The monomer–dimer gas on the Union Jack lattice with two types of bond

The infinite Union Jack lattice has sites A and B in each cell (r₁,r₂). With a bare letter meaning cell 0, the bonds of type 1 are the translates of A–A(1,0), A–A(0,1), A–B(−1,0) and A–B(0,−1); those of type 2 are the translates of A–B and A–B(−1,−1). Dimers cover bonds, no two sharing a site, with activity 2z on type 1 and z on type 2, where z = 1/4. Bound the pressure p = lim (ln Z)/N per site.

Bounds are rounded outwards (lower ones down, upper ones up). Gaps and percentages come from the printed numbers.

By Heilmann–Lieb the matching polynomial's roots are real, with squares x ≤ 4×13 = 52, as a path continues along bonds of total weight at most 13. So p is the mean of g(x) = ½ ln(1 + (1/4)x), whose derivatives alternate in sign. By Godsil, ⟨xᵏ⟩ counts closed walks of length 2k on the tree of self-avoiding paths, each outward step weighted by its activity over z.

From A, the paths of 1, 2, … steps weigh 14, 122, 1042, 8610, 69698, and the closed walks of 2, 4, … steps 14, 14² + 4×2×12 + 2×2×4 + 2×5 = 318, 14³ + 2×14×122 + 4×2×12² + 2×2×4² + 2×5² + 1042 = 8468, then 244022 and 7369980.
From B, the paths of 1, 2, … steps weigh 6, 74, 658, 5570, 45986, and the closed walks of 2, 4, … steps 6, 6² + 2×2×12 + 2×13 = 110, 6³ + 2×6×74 + 2×2×12² + 2×13² + 658 = 2676, then 73430 and 2151100.
With four rings of 3 bonds per cell, of total weight 16, the mean first departs from that on the tree of all non-reversing paths at k = 3: 5620 − 6×16/2 = 5572.

For k = 0, 1, …, the moments mₖ = ⟨xᵏ⟩ begin 1, 10, 214, 5572, 158726, 4760540, 147612604, 4684681480. The means of (52 − x)xᵏ begin 42, 306, 5556, 131018, 3493212, 99935476.

A Gauss, Radau or Lobatto rule replaces the spectrum by a few weighted nodes with the same moments up to order K, fixing none, one or both ends of x's range as nodes. The others are the roots of a polynomial that is orthogonal under the weight which vanishes at those ends. The rule integrates a Hermite interpolant of g, whose remainder has one sign, so rules with a node at 0 give lower bounds and the others upper bounds.
K = 1: Lobatto gives (21/26) g(0) + (5/26) g(52), so p ≥ 0.253.
   Gauss gives g(10), so p ≤ 0.627.
K = 2: Radau gives (57/107) g(0) + (50/107) g(107/5), so p ≥ 0.431.
   Radau gives (294/313) g(51/7) + (19/313) g(52) ≈ 0.4871 + 0.0801, so p ≤ 0.568.
K = 3: Lobatto gives 0.4836 g(0) + 0.4980 g(926/51) + 0.01843 g(52) ≈ 0 + 0.426 + 0.024, so p ≥ 0.450.
   Gauss, from the roots of 19x² − 572x + 1654, gives 0.7139 g(3.240) + 0.2861 g(26.86) ≈ 0.2118 + 0.2923, so p ≤ 0.505.
K = 4: Radau, from the roots of 2481x² − 98713x + 730045, gives 0.3751 g(0) + 0.4331 g(9.819) + 0.1918 g(29.97) ≈ 0 + 0.268 + 0.205, so p ≥ 0.473.
   Radau, from the roots of 11643x² − 316885x + 768531, gives 0.6725 g(2.691) + 0.3217 g(24.53) + 0.005787 g(52) ≈ 0.173 + 0.316 + 0.008, so p ≤ 0.497.
K = 5: Lobatto, from the roots of x² − 36.973879x + 243.16624, gives 0.3523 g(0) + 0.42525 g(8.5572) + 0.2207 g(28.42) + 0.001713 g(52) ≈ 0 + 0.2432 + 0.2309 + 0.0023, so p ≥ 0.4764.
   Gauss, from the roots of 273849x³ − 13312614x² + 153340361x − 210390842, gives 0.55419 g(1.5824) + 0.3057 g(15.30) + 0.1401 g(31.73) ≈ 0.0924 + 0.2406 + 0.1534, so p ≤ 0.4864.

Gaps are relative to the last row's midpoint, p ≈ 0.482, and K = 9 is skipped.
K | p ≥ | p ≤ | gap/p
6 | 0.4805 | 0.4851 | 0.95%
7 | 0.4810 | 0.4832 | 0.46%
8 | 0.48191 | 0.48287 | 0.20%
10 | 0.48220 | 0.48242 | 0.046%
These rules and 10 exact moments took 0.9 s. The Mayer series begins 5/4 − 107/32 + 1393/96 − 79363/1024 ≈ −65.09, with growing terms. At K = 8, knowing only x ≤ 104 gives p ≤ 0.48300, and having no ceiling p ≤ 0.48313, which multiply the gap by 1.1 and 1.3.

The covered share of the sites is ρ = ⟨zx/(1 + zx)⟩. Its derivatives in x alternate too, and the rules without the top node are Padé approximants. These are the first few.
ρ ≤ 10z/(1 + 10z) ≤ 0.7143
ρ ≥ 50z/(5 + 107z) ≥ 0.3937
ρ ≤ (190z + 1654z²)/(19 + 572z + 1654z²) ≤ 0.5686
ρ ≥ (24810z + 456196z²)/(2481 + 98713z + 730045z²) ≥ 0.4769
K = 10 gives 0.5065 ≤ ρ ≤ 0.5081. The Bethe approximation, which ignores rings, gives p ≈ 0.48340, and that lies 0.20% of p above the upper bound.